Density-matrix bounds for H₂SiSH⁺ as the Si–S bond stretches, (8e, 7o)

The model geometry is planar Cs, with these bond lengths in Å: Si–S 2.04; Si–H1 1.47; Si–H2 1.47; S–H3 1.36. Angles: H1–Si–S 115°, H2–Si–S 121°, H3–S–Si 96°. Dihedral: H1–Si–S–H3 180°. From there Si–S is set to r = 1.7, 2.04, 2.4, 3 and 3.5 Å, the pieces moving rigidly. At each point H is the Coulomb Hamiltonian of 8 electrons in the 7 natural orbitals of a ¹A′ CASSCF/def2-SVP solution, with 12 inner orbitals (10 a′, 2 a″) kept full. This finite model is defined by its integrals in double precision, and its lower bounds say nothing about the continuum.

Orbitals at 2.04 Å (Cs labels; main atomic weights):
1 (a′): σ(Si–S); S 3s 59%, S 3p 22%
2 (a′): σ(Si–H1); H1 1s 47%, Si 3p 27%
3 (a″): π(Si–S); S 3p 82%, Si 3p 17%
4 (a′): σ(Si–S); S 3p 65%, Si 3p 17%
5 (a″): π*(Si–S); Si 3p 55%, S 3p 15%, non-valence 30%
6 (a′): σ*(Si–S, Si–H1); Si 3s 28%, S 3p 27%, H1 1s 10%, non-valence 18%
7 (a′): σ*(Si–H1); Si 3p 37%, H1 1s 37%, non-valence 13%

E(r) is H's lowest singlet eigenvalue, in millihartree (mEh) from −687.717 hartree. The correlation energy will mean its depth below the restricted Hartree–Fock solution of H that is reached from Φ, the closed-shell determinant of these orbitals with most weight in that state. How do the lower bounds hold up along this path, and do MP2 or coupled cluster fall below them?

Energy bounds are rounded outwards (lower ones down, upper ones up), and MP2, CCSD and CCSD(T) energies towards E. The bounds' gaps, and the percentages that follow, come from the printed numbers.

⟨H⟩ is linear in the one- and two-electron density matrices (the moments), so its minimum under conditions that every state obeys is a lower bound, here certified in interval arithmetic. The minimizing moments are called the optimum. With annihilators a, occupations n = a†a and their total N, ⟨B†B⟩ ≥ 0 for any linear combination B of monomials aa (D), a†a† (Q) or a†a (G). For aaa (T1) or a†aa (T2), the three-electron terms cancel in ⟨B†B + BB†⟩ ≥ 0. The moments are spin-invariant, and obey the sum rules ⟨X(N − 8)⟩ = ⟨XS_z⟩ = 0 for X = 1 or a†a.

Full CI gives the trial state Ψ (¹A′), which is numerically exact, so the gaps below are the lower bounds' own slack.
r | natural occupations | weight of Φ | correlation energy | E ≤
1.7 Å | 2.00 1.98 1.98 1.98 0.03 0.02 0.02 | 0.97 | 47.0 | 36.382
2.04 Å | 2.00 1.98 1.97 1.97 0.03 0.03 0.02 | 0.96 | 50.9 | −51.622
2.4 Å | 2.00 1.98 1.96 1.95 0.06 0.05 0.02 | 0.94 | 58.2 | −21.246
3 Å | 2.00 1.98 1.96 1.83 0.17 0.04 0.02 | 0.89 | 68.0 | 54.609
3.5 Å | 2.00 2.00 1.97 1.60 0.40 0.02 0.01 | 0.79 | 87.5 | 88.528

Lower bounds, with each gap as a share of the correlation energy:
r | DQ | DQG | DQG+T1 | DQG+T1+T2
1.7 Å | −53.4 (191%) | 33.82 (5.5%) | 35.700 (1.5%) | 36.343 (0.083%)
2.04 Å | −156.4 (206%) | −54.85 (6.3%) | −52.676 (2.1%) | −51.711 (0.17%)
2.4 Å | −157.6 (234%) | −25.91 (8.0%) | −22.990 (3.0%) | −21.521 (0.47%)
3 Å | −152 (304%) | 46.61 (12%) | 50.79 (5.6%) | 53.900 (1.0%)
3.5 Å | −57.0 (166%) | 86.820 (2.0%) | 87.820 (0.81%) | 88.504 (0.027%)
mean seconds | 0.05 | 0.09 | 0.2 | 1.4

Next is the DQG optimum, uncertified. An eigenvalue is the least value of a condition's mean square over B with coefficients of norm 1 (– if above −10⁻⁵).
r | DQG gap | largest difference from Ψ's occupations | T1 eigenvalue | T2 eigenvalue | gap closed by T1
1.7 Å | 2.562 | 0.0023 | −0.0030 | −0.0044 | 73%
2.04 Å | 3.228 | 0.0037 | −0.0040 | −0.0055 | 67%
2.4 Å | 4.664 | 0.010 | −0.0066 | −0.0090 | 63%
3 Å | 7.999 | 0.032 | −0.015 | −0.020 | 52%
3.5 Å | 1.708 | 0.019 | −0.0038 | −0.0055 | 59%

At 2.04 Å, Ψ has the leading weights |2222000⟩ 0.961, |2211110⟩ 0.0089, |2202200⟩ 0.0069 (digits are occupations of that point's natural orbitals, in order). The DQG optimum violates T1, for example on orbitals 2 [σ(Si–H1)], 4 [σ(Si–S)], 6 [σ*(Si–S, Si–H1)] and 7 [σ*(Si–H1)]. Take B₁ = a₇↑a₆↑a₄↑ and B₂ = a₇↑a₆↑a₂↑ (braces are anticommutators).
rounded mean of | Ψ | DQG
{B₁†, B₁} = n₄↑n₆↑n₇↑ + (1−n₄↑)(1−n₆↑)(1−n₇↑) = 1 − n₄↑ − n₆↑ − n₇↑ + n₄↑n₆↑ + n₄↑n₇↑ + n₆↑n₇↑ | 0.0024 | 0.0004
{B₂†, B₂} = n₂↑n₆↑n₇↑ + (1−n₂↑)(1−n₆↑)(1−n₇↑) | 0.0004 | −0.0002
{B₁†, B₂} = [n₆↑n₇↑ − (1−n₆↑)(1−n₇↑)]a†₄↑a₂↑ = −(1 − n₆↑ − n₇↑)a†₄↑a₂↑ | −0.0008 | −0.0012
The last column's −0.0002 for B₂ is already impossible, and the cross term makes it worse. For B = B₁ + B₂, ⟨B†B + BB†⟩ = 0.0004 − 0.0002 − 2×0.0012 = −0.0022, against 0.0012 in Ψ. Alone, this 2×2 block gives E ≥ −54.79, closing 1.9% of the gap.

That optimum also violates T2, for example on orbitals 3 [π(Si–S)], 4 [σ(Si–S)], 5 [π*(Si–S)] and 6 [σ*(Si–S, Si–H1)]. Take B₁ = a†₅↓a₅↑a₄↑ and B₂ = a†₆↓a₅↑a₃↑.
rounded mean of | Ψ | DQG
{B₁†, B₁} = n₄↑n₅↑(1−n₅↓) + (1−n₄↑)(1−n₅↑)n₅↓ = n₅↓ + n₄↑n₅↑ − n₄↑n₅↓ − n₅↑n₅↓ | 0.0062 | 0.0052
{B₂†, B₂} = n₃↑n₅↑(1−n₆↓) + (1−n₃↑)(1−n₅↑)n₆↓ | 0.0033 | 0.0016
{B₁†, B₂} = −[n₅↑ + (1−n₅↑)]a†₄↑a†₆↓a₅↓a₃↑ = −a†₄↑a†₆↓a₅↓a₃↑ | 0.0033 | 0.0043
In the last column the cross term's size exceeds the Cauchy–Schwarz limit √(0.0052×0.0016) = 0.0029. For B = B₁ − B₂, ⟨B†B + BB†⟩ = 0.0052 + 0.0016 − 2×0.0043 = −0.0018, against 0.0029 in Ψ. Alone, this 2×2 block gives E ≥ −54.81, closing 1.2% of the gap.

At 3 Å, where the DQG gap is largest in mEh, Ψ has the leading weights |2222000⟩ 0.887, |2220200⟩ 0.064, |2211110⟩ 0.026. The DQG optimum violates T1, for example on orbitals 2 [σ(Si–H1)], 6 [Si 3pπ] and 7 [σ*(Si–H1)]. For B = a₇↑a₆↓a₂↑, {B†, B} = n₂↑n₆↓n₇↑ + (1−n₂↑)(1−n₆↓)(1−n₇↑) = 1 − n₂↑ − n₆↓ − n₇↑ + n₂↑n₆↓ + n₂↑n₇↑ + n₆↓n₇↑ has the mean 0.002 in Ψ, but −0.005 in that optimum. Alone, this inequality gives E ≥ 47.22, closing 7.6% of the gap.

That optimum also violates T2, for example on orbitals 2 [σ(Si–H1)], 4 [σ(Si–S)] and 6 [Si 3pπ]. Take B₁ = a†₆↑a₄↑a₂↑ and B₂ = a†₂↓a₆↓a₂↑.
rounded mean of | Ψ | DQG
{B₁†, B₁} = n₂↑n₄↑(1−n₆↑) + (1−n₂↑)(1−n₄↑)n₆↑ = n₆↑ + n₂↑n₄↑ − n₂↑n₆↑ − n₄↑n₆↑ | 0.8946 | 0.8879
{B₂†, B₂} = n₂↑(1−n₂↓)n₆↓ + (1−n₂↑)n₂↓(1−n₆↓) | 0.0016 | −0.0006
{B₁†, B₂} = −[n₂↑ + (1−n₂↑)]a†₂↓a†₄↑a₆↓a₆↑ = −a†₂↓a†₄↑a₆↓a₆↑ | 0.0204 | 0.0483
The last column's −0.0006 for B₂ is already impossible, and the cross term makes it worse. For B = B₁ − 11B₂, ⟨B†B + BB†⟩ = 0.8879 − 121×0.0006 − 22×0.0483 = −0.2473, against 0.6394 in Ψ. Alone, this 2×2 block gives E ≥ 46.87, closing 3.3% of the gap.

At 3.5 Å, Ψ has the leading weights |2222000⟩ 0.787, |2220200⟩ 0.197, |2202020⟩ 0.0058. The DQG optimum violates T2, for example on orbitals 2 [S 3pπ], 4 [σ(Si–S)] and 5 [σ*(Si–S)]. Take B₁ = a†₅↓a₄↑a₂↑, B₂ = a†₄↓a₅↑a₂↑ and B₃ = a†₄↓a₄↑a₂↑.
rounded mean of | Ψ | DQG
{B₁†, B₁} = n₂↑n₄↑(1−n₅↓) + (1−n₂↑)(1−n₄↑)n₅↓ = n₅↓ + n₂↑n₄↑ − n₂↑n₅↓ − n₄↑n₅↓ | 0.7975 | 0.7882
{B₂†, B₂} = n₂↑(1−n₄↓)n₅↑ + (1−n₂↑)n₄↓(1−n₅↑) | 0.1996 | 0.1932
{B₃†, B₃} = n₂↑n₄↑(1−n₄↓) + (1−n₂↑)(1−n₄↑)n₄↓ | 0.0008 | −0.0003
{B₁†, B₂} = −[n₂↑ + (1−n₂↑)]a†₄↑a†₄↓a₅↓a₅↑ = −a†₄↑a†₄↓a₅↓a₅↑ | 0.3983 | 0.3900
{B₁†, B₃} = −[n₂↑n₄↑ − (1−n₂↑)(1−n₄↑)]a†₄↓a₅↓ = (1 − n₂↑ − n₄↑)a†₄↓a₅↓ | 0.0001 | 0.0029
{B₂†, B₃} = [n₂↑(1−n₄↓) − (1−n₂↑)n₄↓]a†₅↑a₄↑ = (n₂↑ − n₄↓)a†₅↑a₄↑ | 0.0001 | −0.0003
The last column's −0.0003 for B₃ is already impossible, and the cross terms make it worse. For B = B₁ − 2B₂ − 2B₃, ⟨B†B + BB†⟩ = 0.7882 + 4×0.1932 − 4×0.0003 − 4×0.3900 − 4×0.0029 − 8×0.0003 = −0.0142, against 0.0063 in Ψ. Alone, this 3×3 block, the better of two tried, gives E ≥ 86.940, closing 7.0% of the gap.

MP2, CCSD (iterated from the CISD amplitudes) and CCSD(T) are floating-point values for the same H, on the restricted Hartree–Fock solution that Φ relaxes to.
r | HOMO–LUMO gap (hartree) | MP2 | CCSD | CCSD(T)
1.7 Å | 0.82 | 48.3 | 36.59 | 36.452
2.04 Å | 0.65 | −39.1 | −51.28 | −51.498
2.4 Å | 0.49 | −5.1 | −19.87 | −20.92
3 Å | 0.38 | 82.0 | 56.08 | 55.15
3.5 Å | 0.28 | 128.9 | 89.18 | 88.656
All the values shown lie above the upper bounds, and so above E.

One point's lower bound and another's upper bound enclose E(3.5 Å) − E(2.04 Å), which the trial energies put at 140.15.
conditions | at least | at most | width over that
DQG | 86.820 − (−51.622) = 138.442 | 88.528 − (−54.85) = 143.378 | 3.5%
DQG+T1 | 87.820 − (−51.622) = 139.442 | 88.528 − (−52.676) = 141.204 | 1.3%
DQG+T1+T2 | 88.504 − (−51.622) = 140.126 | 88.528 − (−51.711) = 140.239 | 0.081%
DQG proves that 2.04 Å is the lowest of these points in this orbital space, whereas DQ cannot rule out 1.7 Å, 2.4 Å, 3 Å or 3.5 Å.